The Jordan–Wigner solution of the XY model in a field on an open chain of five sites

Each site has a spin ½ with Pauli matrices X, Y, Z, and a string is a product of these. Enclose the lowest eigenvalue E₀ of
  (a) H = X₁X₂ + X₂X₃ + X₃X₄ + X₄X₅ − Y₁Y₂ − Y₂Y₃ − Y₃Y₄ − Y₄Y₅ − Z₁ − Z₂ − Z₃ − Z₄ − Z₅
  (b) H = −X₁X₂ − 2X₂X₃ + X₃X₄ − X₄X₅ − Y₁Y₂ − Y₂Y₃ − Y₃Y₄ − Y₄Y₅ − 2Z₁ − Z₂ − 2Z₃ − Z₄ − 2Z₅
  (c) H = X₁X₂ + X₂X₃ + X₃X₄ + X₄X₅ + Y₁Y₂ + Y₂Y₃ + Y₃Y₄ + Y₄Y₅ − 3Z₁ − Z₂ − 2Z₃ − Z₄ − 3Z₅
  (d) H = −X₁X₂ − X₂X₃ − X₃X₄ − X₄X₅ − 2Y₁Y₂ + 2Y₂Y₃ + 2Y₃Y₄ − 2Y₄Y₅ − 2Z₁ − Z₂ − Z₃ − Z₄ − 2Z₅

Bounds, including intermediate ones, are rounded outwards (lower ones down, upper ones up). Percentages come from the rounded numbers as printed.

(a) Let aⱼ = Z₁⋯Zⱼ₋₁Xⱼ and bⱼ = Z₁⋯Zⱼ₋₁Yⱼ, which all anticommute and square to 1. Then X₁X₂ = ia₂b₁, X₂X₃ = ia₃b₂, X₃X₄ = ia₄b₃, X₄X₅ = ia₅b₄, Y₁Y₂ = ia₁b₂, Y₂Y₃ = ia₂b₃, Y₃Y₄ = ia₃b₄, Y₄Y₅ = ia₄b₅, Z₁ = −ia₁b₁, Z₂ = −ia₂b₂, Z₃ = −ia₃b₃, Z₄ = −ia₄b₄, Z₅ = −ia₅b₅. So H = Σ Mⱼₖ iaⱼbₖ. Rotating the a's and the b's separately makes M diagonal, so the levels are Σ ±ε over its singular values ε.

Here M = [[1, −1, 0, 0, 0], [1, 1, −1, 0, 0], [0, 1, 1, −1, 0], [0, 0, 1, 1, −1], [0, 0, 0, 1, 1]] and MMᵀ = [[2, 0, −1, 0, 0], [0, 3, 0, −1, 0], [−1, 0, 3, 0, −1], [0, −1, 0, 3, 0], [0, 0, −1, 0, 2]], with characteristic polynomial x⁵ − 13x⁴ + 64x³ − 148x² + 160x − 64 = (x − 4)²(x − 2)²(x − 1). Its roots x = ε² give
  ε² = 4, so ε = 2, twice
  ε² = 2, so ε = √2, twice
  ε² = 1, so ε = 1
The lowest level is −1 − √2 − √2 − 2 − 2 = −5 − 2√2 ≈ −7.8284.

So E₀ = −5 − 2√2 ≈ −7.8284, and the gap 2ε to the next level is at least 2. The term-by-term bound, −13, is 66% too low.

(b) Here M = [[2, −1, 0, 0, 0], [−1, 1, −1, 0, 0], [0, −2, 2, −1, 0], [0, 0, 1, 1, −1], [0, 0, 0, −1, 2]] and MMᵀ = [[5, −3, 2, 0, 0], [−3, 3, −4, −1, 0], [2, −4, 9, 1, 1], [0, −1, 1, 3, −3], [0, 0, 1, −3, 5]], with characteristic polynomial x⁵ − 25x⁴ + 197x³ − 535x² + 286x = x(x⁴ − 25x³ + 197x² − 535x + 286). Its roots x = ε² give
  ε² = 0, so ε = 0
  0.83 < ε < 0.84, where x⁴ − 25x³ + 197x² − 535x + 286 goes from about 3.0 to −1.9
  2.12 < ε < 2.13, where it goes from about −0.78 to 2.8
  2.68 < ε < 2.69, where it goes from about 4.3 to −0.74
  3.54 < ε < 3.55, where it goes from about −19 to 17
The lowest level is at least −0.84 − 2.13 − 2.69 − 3.55 = −9.21 and at most −9.170.

So −9.210 ≤ E₀ ≤ −9.170, and a zero mode makes it degenerate. The term-by-term bound, −17, is 85% deeper than this lower bound.

(c) Here M = [[3, 1, 0, 0, 0], [1, 1, 1, 0, 0], [0, 1, 2, 1, 0], [0, 0, 1, 1, 1], [0, 0, 0, 1, 3]] and MMᵀ = [[10, 4, 1, 0, 0], [4, 3, 3, 1, 0], [1, 3, 6, 3, 1], [0, 1, 3, 3, 4], [0, 0, 1, 4, 10]], with characteristic polynomial x⁵ − 32x⁴ + 332x³ − 1140x² + 400x − 16 = (x² − 12x + 4)(x³ − 20x² + 88x − 4). Its roots x = ε² give
  0.21 < ε < 0.22, where x³ − 20x² + 88x − 4 goes from about −0.16 to 0.21
  2.53 < ε < 2.54, where it goes from about 2.1 to −0.19
  3.67 < ε < 3.68, where it goes from about −3.6 to 3.4
  ε² = 6 − 4√2, so 0.585 < ε < 0.586
  ε² = 6 + 4√2, so 3.414 < ε < 3.415
The lowest level is at least −0.22 − 0.586 − 2.54 − 3.415 − 3.68 = −10.441 and at most −10.409.

So −10.441 ≤ E₀ ≤ −10.409, and the gap 2ε to the next level is at least 0.42. The term-by-term bound, −18, is 72% deeper than this lower bound.

(d) Here M = [[2, −2, 0, 0, 0], [−1, 1, 2, 0, 0], [0, −1, 1, 2, 0], [0, 0, −1, 1, −2], [0, 0, 0, −1, 2]] and MMᵀ = [[8, −4, 2, 0, 0], [−4, 6, 1, −2, 0], [2, 1, 6, 1, −2], [0, −2, 1, 6, −5], [0, 0, −2, −5, 5]], with characteristic polynomial x⁵ − 31x⁴ + 327x³ − 1306x² + 1369x = x(x⁴ − 31x³ + 327x² − 1306x + 1369). Its roots x = ε² give
  ε² = 0, so ε = 0
  1.26 < ε < 1.27, where x⁴ − 31x³ + 327x² − 1306x + 1369 goes from about 2.1 to −10
  2.6 < ε < 2.61, where it goes from about −4.6 to 0.61
  3.18 < ε < 3.19, where it goes from about 1.6 to −2.7
  3.53 < ε < 3.54, where it goes from about −0.78 to 9.8
The lowest level is at least −1.27 − 2.61 − 3.19 − 3.54 = −10.61 and at most −10.570.

So −10.610 ≤ E₀ ≤ −10.570, and a zero mode makes it degenerate. The term-by-term bound, −19, is 79% deeper than this lower bound.